Pairing of 16 active spin-½ fermions in momentum shells of a periodic square: quasi-spin bounds

Above five frozen levels, the model keeps six levels at ε = 0, 1, 2, 5, 8, 9 (in model units), with room for Ω = 4, 4, 8, 8, 4, 8 time-reversed pairs. All 16 spin-½ fermions are paired (seniority 0). With p_j pairs in level j, and S₊ = Σ S_j₊ creating a pair in any state,
H = 2 p₂ + 4 p₃ + 10 p₄ + 16 p₅ + 18 p₆ − G S₊S₋, G = 0.15.
Bound the lowest energy E in this sector.

Bounds are rounded outwards (lower ones down, upper ones up), and the terms that go into them to the safe side. Gaps come from the printed numbers, unless stated otherwise.

The levels are quasi-spins 2, 2, 4, 4, 2, 4, with S_j₊S_j₋ = p_j(Ω_j − p_j + 1). The Fermi sea p = (4, 4, 0, 0, 0, 0) gives E ≤ 8 − 0.15·(4·1 + 4·1) = 6.8. The total quasi-spin is ≤ 18, so its Casimir gives S₊S₋ ≤ 8·29 = 232 and E ≥ 8 − 0.15·232 = −26.8. The state φ that attains 232 fills each level to 2/9, and has energy (2/9)·328 − 34.8 ≤ 38.09.

Schur complement. The state φ draws 8 of 36 places without replacement, so its energy variance is (8·28/35)·[4560/36 − (328/36)²] ≤ 279.388. Orthogonal to φ the quasi-spin is ≤ 17, so S₊S₋ ≤ 7·28 and H ≥ 8 − 0.15·196 = −21.4. With φ's energy rounded down, the lower root of (38.088 − E)(−21.4 − E) = 279.388 gives E ≥ −25.78.

Cooper pairs as bosons. Since p_j ≥ S_j₊S_j₋/Ω_j, Cauchy–Schwarz shows that each pair has at least the energy z, for any z < 0 with G Σ Ω_j/(2ε_j − z) ≤ 1. At z = −1.473 that sum is 0.15·(4/1.473 + 4/3.473 + 8/5.473 + 8/11.473 + 4/17.473 + 8/19.473) < 1, so E ≥ 8·(−1.473) ≥ −11.79.

Cauchy–Schwarz. With weights w = 0.196, 0.217, 0.331, 0.142, 0.041, 0.073 of sum 1, S₊S₋ ≤ Σ S_j₊S_j₋/w_j, so H ≥ Σ f_j(p_j) with convex f_j:
f₁ = −(0.15/0.196) p(5 − p), increments −3.06, −1.53, 0, 1.53
f₂ = 2 p − (0.15/0.217) p(5 − p), increments −0.76, 0.62, 2.00, 3.38
f₃ = 4 p − (0.15/0.331) p(9 − p), increments 0.37, 1.28, 2.19, 3.09, 4.00, 4.91, 5.81, 6.72
f₄ = 10 p − (0.15/0.142) p(9 − p), increments 1.55, 3.66, 5.77, 7.89, 10.00, 12.11, 14.23, 16.34
f₅ = 16 p − (0.15/0.041) p(5 − p), increments 1.37, 8.68, 16.00, 23.32
f₆ = 18 p − (0.15/0.073) p(9 − p), increments 1.56, 5.67, 9.78, 13.89, 18.00, 22.11, 26.22, 30.33
The 8 smallest increments end at 1.37 (next: 1.53) and give p = (3, 2, 2, 0, 1, 0), so E ≥ −4.592 − 0.148 + 1.655 + 0 + 1.365 + 0 ≥ −1.72.

Barta. No off-diagonal element of H is positive, so E is at least the least local energy Hψ/ψ of any ψ > 0. With the amplitude Π x_j^p_j on each placement of the 8 pairs, Hψ/ψ = Σ 2ε_j p_j − G[8 + (Σ p_j/x_j)(Σ (Ω_j − p_j) x_j)]. For x = 1, 0.731, 0.358, 0.166, 0.108, 0.0964, the five lowest of the 1,119 fillings p and the highest are
(0, 0, 0, 0, 0, 8): 144 − 0.15·(8 + 82.988·11.548) ≥ −0.96
(0, 0, 8, 0, 0, 0): 32 − 0.15·(8 + 22.347·9.4552) ≥ −0.90
(0, 0, 0, 0, 1, 7): 142 − 0.15·(8 + 81.874·11.5364) ≥ −0.88
(4, 0, 4, 0, 0, 0): 16 − 0.15·(8 + 15.174·6.8872) ≥ −0.88
(4, 4, 0, 0, 0, 0): 8 − 0.15·(8 + 9.472·5.3952) ≥ −0.87
(4, 0, 0, 0, 0, 4): 72 − 0.15·(8 + 45.494·7.9336) ≥ 16.66
So E ≥ −0.96.

The projected BCS state (S₁₊ + 0.56 S₂₊ + 0.28 S₃₊ + 0.092 S₄₊ + 0.054 S₅₊ + 0.047 S₆₊)⁸|0⟩/8! has a squared norm of about 0.672, the t⁸ coefficient of (1 + t)⁴ (1 + 0.3136 t)⁴ (1 + 0.0784 t)⁸ (1 + 0.008464 t)⁸ (1 + 0.002916 t)⁴ (1 + 0.002209 t)⁸. It has ⟨p⟩ ≈ 3.32, 2.36, 1.95, 0.255, 0.0446, 0.0677 and, from unrounded values, Σ 2ε_j⟨p_j⟩ ≤ 17.0123 and ⟨S₊S₋⟩ ≥ 100.2616, so E ≤ 17.0123 − 0.15·100.2616 ≤ 1.974. Barta's least and greatest local energies Hψ/ψ for a converged ψ > 0 (1,119 components, 60 ms) give 1.930 ≤ E ≤ 1.931, with ⟨p⟩ ≈ 3.33, 2.35, 1.95, 0.254, 0.0442, 0.0683. That upper bound is a gain of 4.869 on the sea, of which this projected state misses 0.88%.

The column G = 0.15 gives the gap from each lower bound above to 1.931, as a share of that gain. The other two use their own gains, and retuned, unrounded bounds.
method | G = 0.0375 | G = 0.15 | G = 0.6 | time
Casimir | 11838% | 590% | 64% | <1 ms
Schur | 15788% | 569% | 45% | <1 ms
bosons | 5.3% | 282% | 44% | 0.2 s
Cauchy–Schwarz | 588% | 75% | 24% | 0.1 s
Barta | 495% | 59% | 3.0% | 90 ms